A pentagon in the magnetic field B = 2

The vertices are (0, 0), (6, 0), (6, 2), (2, 2) and (0, 1). Bound the lowest eigenvalue λ₁ of the continuum (−i∇ − A)², with curl A = B and hard walls.

Bounds, including that on |A|, are rounded outwards (lower ones down, upper ones up). Percentages come from the printed bounds.

The flux is 2×11/2π = 3.50 quanta. Take A = B(−0.9y + 0.9, 0.1x − 0.3).

corner | A/B | squared
(0, 0) | (0.9, −0.3) | 0.9
(6, 0) | (0.9, 0.3) | 0.9
(6, 2) | (−0.9, 0.3) | 0.9
(2, 2) | (−0.9, −0.1) | 0.82
(0, 1) | (0, −0.3) | 0.09

So |A| ≤ 0.949B, and by the triangle inequality no √λₙ moves faster than 0.949 per unit of B. If the bound so carried for level n exceeds Ritz value n − 1, Lehmann–Goerisch restores tight lower bounds below n. Each step thus spends at least one level. At B = 0, where Lehmann–Goerisch starts the chain from Liu's bound on a higher level, 2.8520 ≤ λ₁ ≤ 2.8522. Each row carries one bound to the next field, checks it against the Ritz value below it, and encloses λ₁ there.

at the old B | new B | carried bound | Ritz | λ₁
λ₁₈ ≥ 26.55 | 0.12 | (√26.55 − 0.11388)² ≥ 25.38 | λ₁₇ ≤ 25.14 | 2.853 to 2.854
λ₁₇ ≥ 24.99 | 0.16 | (√24.99 − 0.03796)² ≥ 24.61 | λ₁₆ ≤ 24.22 | 2.854 to 2.855
λ₁₆ ≥ 24.05 | 0.22 | (√24.05 − 0.05694)² ≥ 23.49 | λ₁₅ ≤ 23.17 | 2.857 to 2.858
λ₁₄ ≥ 22.65 | 0.44 | (√22.65 − 0.20878)² ≥ 20.70 | λ₁₃ ≤ 20.50 | 2.873 to 2.874
λ₁₃ ≥ 20.39 | 0.48 | (√20.39 − 0.03796)² ≥ 20.04 | λ₁₂ ≤ 19.81 | 2.877 to 2.878
λ₁₂ ≥ 19.76 | 0.82 | (√19.76 − 0.32266)² ≥ 16.99 | λ₁₁ ≤ 16.92 | 2.926 to 2.927
λ₁₁ ≥ 16.83 | 0.9 | (√16.83 − 0.07592)² ≥ 16.21 | λ₁₀ ≤ 16.15 | 2.941 to 2.942
λ₁₀ ≥ 16.02 | 1.12 | (√16.02 − 0.20878)² ≥ 14.39 | λ₉ ≤ 14.24 | 2.990 to 2.991
λ₉ ≥ 14.19 | 1.32 | (√14.19 − 0.1898)² ≥ 12.79 | λ₈ ≤ 12.64 | 3.043 to 3.044
λ₈ ≥ 12.62 | 1.38 | (√12.62 − 0.05694)² ≥ 12.21 | λ₇ ≤ 12.08 | 3.061 to 3.062
λ₇ ≥ 12.05 | 1.52 | (√12.05 − 0.13286)² ≥ 11.14 | λ₆ ≤ 11.01 | 3.105 to 3.106
λ₆ ≥ 10.99 | 1.76 | (√10.99 − 0.22776)² ≥ 9.531 | λ₅ ≤ 9.496 | 3.190 to 3.191
λ₅ ≥ 9.447 | 2 | (√9.447 − 0.22776)² ≥ 8.098 | λ₄ ≤ 7.301 | 3.28656 to 3.28661

After 13 steps with 646 quintic functions (2.8 s), 3.28656 ≤ λ₁ ≤ 3.28661, a width of 0.012% of the magnetic shift, which is about 3.28661 − 2.8520 = 0.43461. Also 4.192 ≤ λ₂ ≤ 4.193 and 5.574 ≤ λ₃ ≤ 5.575. The Landau bound λ₁ ≥ B reaches 61% of λ₁, and the diamagnetic bound, which is the field-free 2.8520, reaches 87%. Uncertified, the field-free state has the position covariance C ≈ [0.881, 0.014; 0.014, 0.130], so its shift B² det C/tr C ≈ 0.452 in the best linear gauge is 1.04 times the true one.